Delsarte–Yudin bounds for 47 axes on ℝP² with the flat-topped repulsion exp(−(r/0.6)⁴)

N = 47 undirected axes in ℝ³ act as classical particles. Two at an angle θ have the distance r = sin θ. The energy E sums exp(−(r/0.6)⁴) over all 1081 pairs, and E₀ is its minimum. Particles may coincide.

Bounds are rounded outwards (lower ones down, upper ones up). Gaps and the slack on the trial come from the printed bounds, and shares of the slack are rounded so that they add up.

Write exp(−(r/0.6)⁴) as f(t), with t = cos²θ. The zonal polynomials of ℝP² are P₁ = (3t − 1)/2, P₂ = (35t² − 30t + 3)/8, P₃ = (231t³ − 315t² + 105t − 5)/16, P₄ = (6435t⁴ − 12012t³ + 6930t² − 1260t + 35)/128, P₅ = (46189t⁵ − 109395t⁴ + 90090t³ − 30030t² + 3465t − 63)/256, … By the addition theorem, each structure factor S_k = 1 + (2/47) Σ_pairs P_k(t) is a sum of squares. For h = Σ c_k P_k,
E = 1104.5 c₀ − 23.5 h(1) + Σ_pairs (f − h) + 23.5 Σ_(k≥1) c_k S_k,
so E₀ ≥ 1104.5 c₀ − 23.5 h(1) if h ≤ f and c₁, c₂, … ≥ 0. Numerically f = 0.182 + 0.607 P₁ + 0.368 P₂ − 0.0126 P₃ − 0.114 P₄ − 0.0447 P₅ + 0.00510 P₆ + … The negative P₃ term rules out h = f.

Linear programs find h, and interval arithmetic proves h ≤ f. The dual optimum (uncertified) gives a particle w partners at each contact point t, and its first negative S_k shows the least degree worth trying next.
degree | t (w) with w ≥ 0.01 | f(t) | lower bound | next S_k ≤ −0.002 (k ≤ 30) | seconds
1 | 0.319 (46) | 0.028 | 30 | S₂ = −16 | 0.04
2 | 0 (17.8), 0.462 (25.2), 1 (3) | 0.0004, 0.107, 1 | 134.61 | S₃ = −3.1 | 0.02
3 | 0 (16.7), 0.429 (25.6), 1 (3.7) | 0.0004, 0.081, 1 | 135.53 | S₅ = −1.9 | 0.04
5 | 0.007 (17.4), 0.437 (25), 1 (3.6) | 0.0005, 0.087, 1 | 136.32 | – | 0.03

The best of 300 descents puts the particles on 10 sites, to within r = 0.02: 7 sites holding 5 and 3 sites holding 4. Between sites t runs from 5×10⁻⁷ to 0.525. Its S_k start 0.0071, 0.034, 1.1, 14, 0.96, 1.7. Its verified energy gives 136.32 ≤ E₀ ≤ 139.68. Random positions average 196.94, so the correlation energy (the amount that the upper bound saves) is 57.26. Relative to the correlation energy, the gap is 192% at degree 1, 8.9% at 2, 7.2% at 3 and 5.9% at 5.

A short certificate is exactly
h = 0.1446 + 0.495 P₁ + 0.312 P₂ + 0.029 P₃ + 0.019 P₅,
with h ≤ f proved on 11 subintervals. It has h(1) = 0.9996 against f(1) = 1, so E₀ ≥ 136.22. Its slack on the trial is 3.46. From unrounded values, the S_k supply 43.7% of that, including S₁ (2.4%), S₂ (7.2%), S₃ (21.7%) and S₅ (12.4%). The table shares out the rest, assigning the trial's pairs to the nearest local minimum of f − h.
t | P₁, P₂, P₃, P₅ | f | h | pairs | share of slack
0.005 | −0.493, 0.356, −0.28, −0.181 | 0.0005 | 0.0004 | 417 | 13.9%
0.436 | 0.154, −0.428, 0.003, −0.076 | 0.0859 | 0.0858 | 576 | 41.4%
1 | 1, 1, 1, 1 | 1.0000 | 0.9996 | 88 | 1.0%

The same h gives E₀ ≥ 0.0723N² − 0.4998N for every N.
N | lower | trial's sites × occupancy | upper
45 | 123.91 | 5×5 + 5×4 | 126.99
46 | 129.99 | 6×5 + 4×4 | 133.36
47 | 136.22 | 7×5 + 3×4 | 139.68
48 | 142.58 | 1×6 + 6×5 + 3×4 | 146.31
49 | 149.10 | 1×6 + 7×5 + 2×4 | 152.88

Must particles come close? If all pairs have r ≥ r₀, h ≤ f is only needed there, and degree 30 gives E ≥ 136.43 for r₀ = 0.02, E ≥ 137.38 for r₀ = 0.05 and E ≥ 142.55 for r₀ = 0.1. The last exceeds the upper bound, so every ground state has a pair with r < 0.1.